Quantum free energy of a quartic–sextic well at T = 1/2

With ħ and Boltzmann's constant 1, H = p²/2 + V on the whole line, and V = (1/4)x⁶ + (1/4)x⁴. Bound F = −T ln Z, where Z = tr e^(−H/T).

Bounds are rounded outwards (lower ones down, upper ones up), and the gaps between them come from the printed numbers, unless stated otherwise.

Take a Gaussian state centred at 0 with variances 3/10 in x and 9/10 in p. By Wick, ⟨x⁶⟩ = 81/200 and ⟨x⁴⟩ = 27/100, so ⟨H⟩ = 9/20 + 81/800 + 27/400 = 99/160. The variances' product is (n + ½)² = 27/100, and that Bose occupation n gives the entropy S = (n + 1)ln(n + 1) − n ln n ≈ 0.0969. Any state has ⟨H⟩ − TS ≥ F (Gibbs–Bogoliubov), so F ≤ 0.5703.

Oscillator states |n⟩ of frequency 5/3 have ⟨H⟩ = (27/200)n³ + (27/80)n² + (743/600)n + 281/480, whose lowest values are 0.585, 2.296, 5.492, 10.983, 19.579. By Peierls's inequality their Boltzmann factors sum to at most Z, so all those with n ≤ 39 together give F ≤ 0.5694.

From below, V = (57/100)x² − 99/500 + P with P = ((1/4)x² + 11/20)(x² − 3/5)² ≥ 0. Dropping P lowers every level, and leaves a harmonic well with floor −99/500 and ω² = 57/50. The floor plus T ln(2 sinh(ω/2T)), about −0.19800 + 0.47096, gives F ≥ 0.2729.

Golden–Thompson, tr e^(A+B) ≤ tr e^A e^B, puts F above its classical value: Z ≤ √(T/2π) ∫e^(−V/T). The first factor is 0.2821, and interval arithmetic puts the integral at most 1.8263, so F ≥ 0.3316. Keeping ω²x²/2 with the kinetic energy, for ω = 3/2, Mehler's kernel gives Z ≤ √(ω/(2π sinh(ω/T))) ∫exp((κx² − V)/T) with κ = ω²/2 − Tω tanh(ω/2T) ≈ 0.4461. The first factor is 0.15437, and with κ unrounded the integral is at most 2.562, so F ≥ 0.4638.

Jensen's inequality for paths about their centroid (Feynman–Hibbs) smears V with variance 1/(12T) = 1/6 into (1/4)x⁶ + (7/8)x⁴ + (9/16)x² + 11/288. The same formula then bounds Z from below, with an integral of at least 1.1167, so F ≤ 0.5776. Binding paths to their centroid with frequency ω = 7/4 (Feynman–Kleinert) cuts the variance to v = (T/ω²)(u coth u − 1) ≈ 0.140242, where u = ω/2T, and adds T ln(sinh u/u) − ω²v/2 ≈ 0.018542. The potential is then about 0.25x⁶ + 0.7759x⁴ + 0.4316x² + 0.04364. Unrounded, it gives an integral of at least 1.176, so F ≤ 0.5517.

Another split, picked for its gap in a larger basis, is V = (35/12)x² − 325/108 + P with P = ((1/4)x² + 13/12)(x² − 5/3)². Now keep P, and let Π project on the harmonic well's lowest states. The levels of ΠHΠ bound F from above. Replacing P by the smaller PΠ(ΠPΠ)⁻¹ΠP (Bazley–Fox) bounds it from below, and changes only finitely many harmonic levels, so the rest sum exactly. Gaps are relative to the estimated mean energy above V's minimum, Δ ≈ 0.630.
states | F ≥ | F ≤ | gap/Δ | time
2 | 0.493 | 0.647 | 24% | <0.01 s
4 | 0.528 | 0.543 | 2.4% | <0.01 s
6 | 0.5340 | 0.5373 | 0.52% | <0.01 s
8 | 0.53421 | 0.53512 | 0.14% | <0.01 s
12 | 0.534462 | 0.534518 | 0.0089% | <0.01 s
16 | 0.5344700 | 0.5344724 | 0.00038% | <0.01 s
24 | 0.5344707 | 0.5344709 | 3.2×10⁻⁵% | <0.01 s
With 8 states the first levels lie in [0.5580, 0.5589], [2.073, 2.077], [4.24, 4.27], [6.86, 6.95], [9.86, 10.08]. With the first split, 12 states would leave an unrounded gap of 0.54% of Δ.

These are the bounds on F over a range of temperatures, with each simple method's parameters chosen anew.
T | harmonic: F ≥ | classical: F ≥ | Mehler: F ≥ | 24 states | Gaussian: F ≤ | Peierls: F ≤ | Hibbs: F ≤ | Kleinert: F ≤
2 | −1.169 | −0.608 | −0.532 | [−0.480, −0.479] | −0.306 | −0.371 | −0.473 | −0.475
1 | −0.061 | 0.178 | 0.277 | [0.338, 0.339] | 0.411 | 0.396 | 0.353 | 0.347
1/2 | 0.272 | 0.331 | 0.463 | [0.534, 0.535] | 0.571 | 0.570 | 0.578 | 0.552
1/4 | 0.336 | 0.288 | 0.470 | [0.557, 0.558] | 0.587 | 0.586 | 0.743 | 0.582
1/8 | 0.342 | 0.205 | 0.445 | [0.558, 0.559] | 0.587 | 0.586 | 1.861 | 0.585